Is there a gap in a qutrit chain with the move 11 ↔ 12 ↔ 20?

Each site of an infinite chain has the states |0⟩, |1⟩, |2⟩, and H = Σhᵢ, where hᵢ acts on 2 consecutive sites as 3P₁ + P₂, with orthogonal projectors on
P₁: 2|11⟩ + |12⟩ + |20⟩
P₂: the span of |10⟩, |21⟩, |22⟩
Bound Δ, the infimum of the positive spectrum over all finite defects and domain walls between zero-energy states.

All bounds are rounded outwards (lower ones down, upper ones up). The percentage width comes from the printed bounds, as does the percentage after “at least”, which is rounded down.

Up to period 3, the repeating pattern on which no term acts is 0.

Upper bounds. H maps a finite defect in such patterns only to other shapes and positions of it, and any positive level among these is at least Δ. A search of hundreds of defects for low levels gave these examples:
- …000 1 000… cannot move. On it H = 1.
- …000 2 000… reaches more than 1000 shapes. Keeping 3, 10, 40, 200, 1000 of them, always adding the narrowest neighbour (widths up to 2, 4, 5, 6, 8), and minimizing ⟨H²⟩/⟨H⟩, which ignores zero modes, gives Δ ≤ 0.249, 0.107, 0.0734, 0.0545, 0.0468.

On 3 sites, h₁+h₂ splits the strings on which it acts into connected classes:
010 (and 5 more with this spectrum): 1
011 012 020: [[4,2,2], [2,1,1], [2,1,1]]/2, eigenvalues 0 (×2), 3
the 9 strings connected to 110: characteristic polynomial x²(2x² − 8x + 5)(8x⁵ − 88x⁴ + 306x³ − 370x² + 143x − 15), eigenvalues 0 (×2), 0.169, 0.414, (4 − √6)/2, 1.35, …
210 (and 2 more with this spectrum): 2
211 212 220: [[6,2,2], [2,3,1], [2,1,3]]/2, eigenvalues 1 (×2), 4

Lower bounds. Let εₘ be the least nonzero level of m consecutive terms with open ends. Terms more than 1 apart commute, so their products are ≥ 0, and ‖h‖ ≤ 3. Squaring the block and adding its translates, as Knabe did, then gives Δ ≥ (mεₘ − 3)/(m − 1), which no length below makes positive. More flexibly, a semidefinite program makes Σᵢⱼhᵢhⱼ/(m − |i − j|) − γΣhᵢ/m + Y⊗1 − 1⊗Y ≥ 0 on the block, where Y acts on the excited states of m − 1 terms, within each class of strings that they connect. Over all translates Y cancels and only distant products are missing, so H² ≥ γH and Δ ≥ γ.
m | largest matrix | εₘ ≥ | in the class of | unknowns in Y | γ | seconds
2 | 9 | 0.1688 | 110 | 4 | fails (≈ −1.8) | 0.03
3 | 27 | 0.0837 | 1100 | 44 | fails (≈ −0.18) | 0.07
4 | 81 | 0.0646 | 11000 | 438 | 0.0173 | 0.8
5 | 243 | 0.0537 | 110000 | 4114 | 0.0286 | 23

What mattered at m = 4. Each version of that inequality is limited by a worst block state (uncertified), whose products at distance 0, 1, … add up to about the best γ, in units of its energy. With Y = 0 it has 17, 40, 28, 15% of its energy on successive terms, whereas Y forces equal shares.
version | % of its energy in the leading parts of h | products by distance | γ
Y = 0 | P₁: 75, P₂: 25 | 2.495, −3.409, 0.370, 0.009 | none
no products beyond distance 1 | P₁: 91, P₂: 9 | 2.819, −3.507 | none
full | P₁: 58, P₂: 42 | 2.1527, −2.4392, 0.2924, 0.0115 | 0.0173

So 0.0286 ≤ Δ ≤ 0.0468, a width of 39% of the upper bound. The level ε₅ exceeds Δ by at least 14%.